Barta's bound for the Heisenberg model on an 11-site fragment of the honeycomb lattice

For 11 spins 1/2, H = Σ Sᵢ·Sⱼ over 11 bonds: 1–3, 2–3, 3–4, 4–5, 4–6, 5–7, 6–8, 7–9, 8–9, 9–10, 10–11. Bound the lowest energy E with total Sᶻ = 1/2, and the step from E to the lowest energy with Sᶻ = 3/2.

Bounds are rounded outwards (lower ones down, upper ones up) unless marked “about”. Errors and the step's range come from the printed bounds.

Rotating the sublattice {3,5,6,9,11} by π about z (Marshall) makes every exchange element −1/2, so E ≥ min Hψ/ψ for any ψ > 0 on the 462 configurations with 5 spins down. By Lieb–Mattis the ground state has spin (6 − 5)/2 = 1/2, so E is its energy. If a counts antiparallel bonds, ψ = 1 has Hψ/ψ = 2.75 − a. As a is at most 11 and averages 11×2×5×6/(11×10) = 6, −8.25 ≤ E ≤ −3.250.

Take ψ = tᵃ with t = 1.4. Exchanging an antiparallel bond's spins adds −½t^(the change in a) to the diagonal energy. The worst configuration at each a:
a | configurations | down spins of the worst | Hψ/ψ
11 | 1 | {3,5,6,9,11} | −2.75 − ½(t⁻¹ + 4t⁻² + 5t⁻³ + t⁻⁴) ≥ −5.169
10 | 4 | {3,4,7,8,10} | −2.25 − ½(2 + 3t⁻¹ + 2t⁻² + 3t⁻³) ≥ −5.379
9 | 18 | {3,4,7,8,11} | −1.75 − ½(t + 2 + 4t⁻¹ + 2t⁻²) ≥ −5.389
8 | 58 | {3,4,6,7,10} | −1.25 − ½(t² + t + 2 + 3t⁻¹ + t⁻²) ≥ −5.257
7 | 96 | {3,4,5,9,10} | −0.75 − ½(t³ + 2t + 3 + t⁻¹) ≥ −5.380
6 | 104 | {1,5,6,7,11} | −0.25 − ½(t³ + t² + 2t + 1 + t⁻¹) ≥ −4.860
5 | 104 | {1,3,7,8,9} | 0.25 − ½(t³ + 3t² + 1) ≥ −4.562
4 | 54 | {4,5,6,10,11} | 0.75 − ½(t⁴ + t³ + 2t²) ≥ −4.503
3 | 17 | {1,3,4,5,7} | 1.25 − ½(2t³ + t²) ≥ −2.474
2 | 6 | {1,2,3,10,11} | 1.75 − ½(t⁴ + t³) ≥ −1.543
So E ≥ −5.389. Raising t worsens the row a = 7, and lowering it a = 9. Numerically, those values of a hold 15% and 22% of the true state's weight.

For comparison, H is the sum of the stars of 1, 2 and 3 bonds around {3,5,6,9,11}, with the minima −(1 + 2)/4, −(2 + 2)/4 and −(3 + 2)/4, so E ≥ −0.75 − 2×1 − 2×1.25 = −5.25.

The eigenvector certifies −4.76396 ≤ E ≤ −4.76395. Barta's and Rayleigh's bounds, each optimized, with parameters counted after symmetry and errors relative to that upper end:
  tᵃ (1 parameter): −5.387 (13%) and −4.472 (6.1%)
  a factor per bond and site (14 parameters): −5.005 (5.1%) and −4.657 (2.2%)
  + pairs at distance 2 (23 parameters, 0.1 s): −4.969 (4.3%) and −4.733 (0.65%)
  + all pairs (31 parameters, 0.2 s): −4.866 (2.1%) and −4.7599 (0.085%)
Rayleigh's best t is about 1.624, and at its unrounded value Barta's bound is about −7.5.

With 4 spins down, such functions give [−4.364, −4.2496]. So by them alone the step lies between −4.364 + 4.7599 = 0.3959 and −4.2496 + 4.866 = 0.6164. That sector's eigenvector certifies [−4.25587, −4.25586], and the two eigenvectors narrow the difference to [0.50808, 0.5081].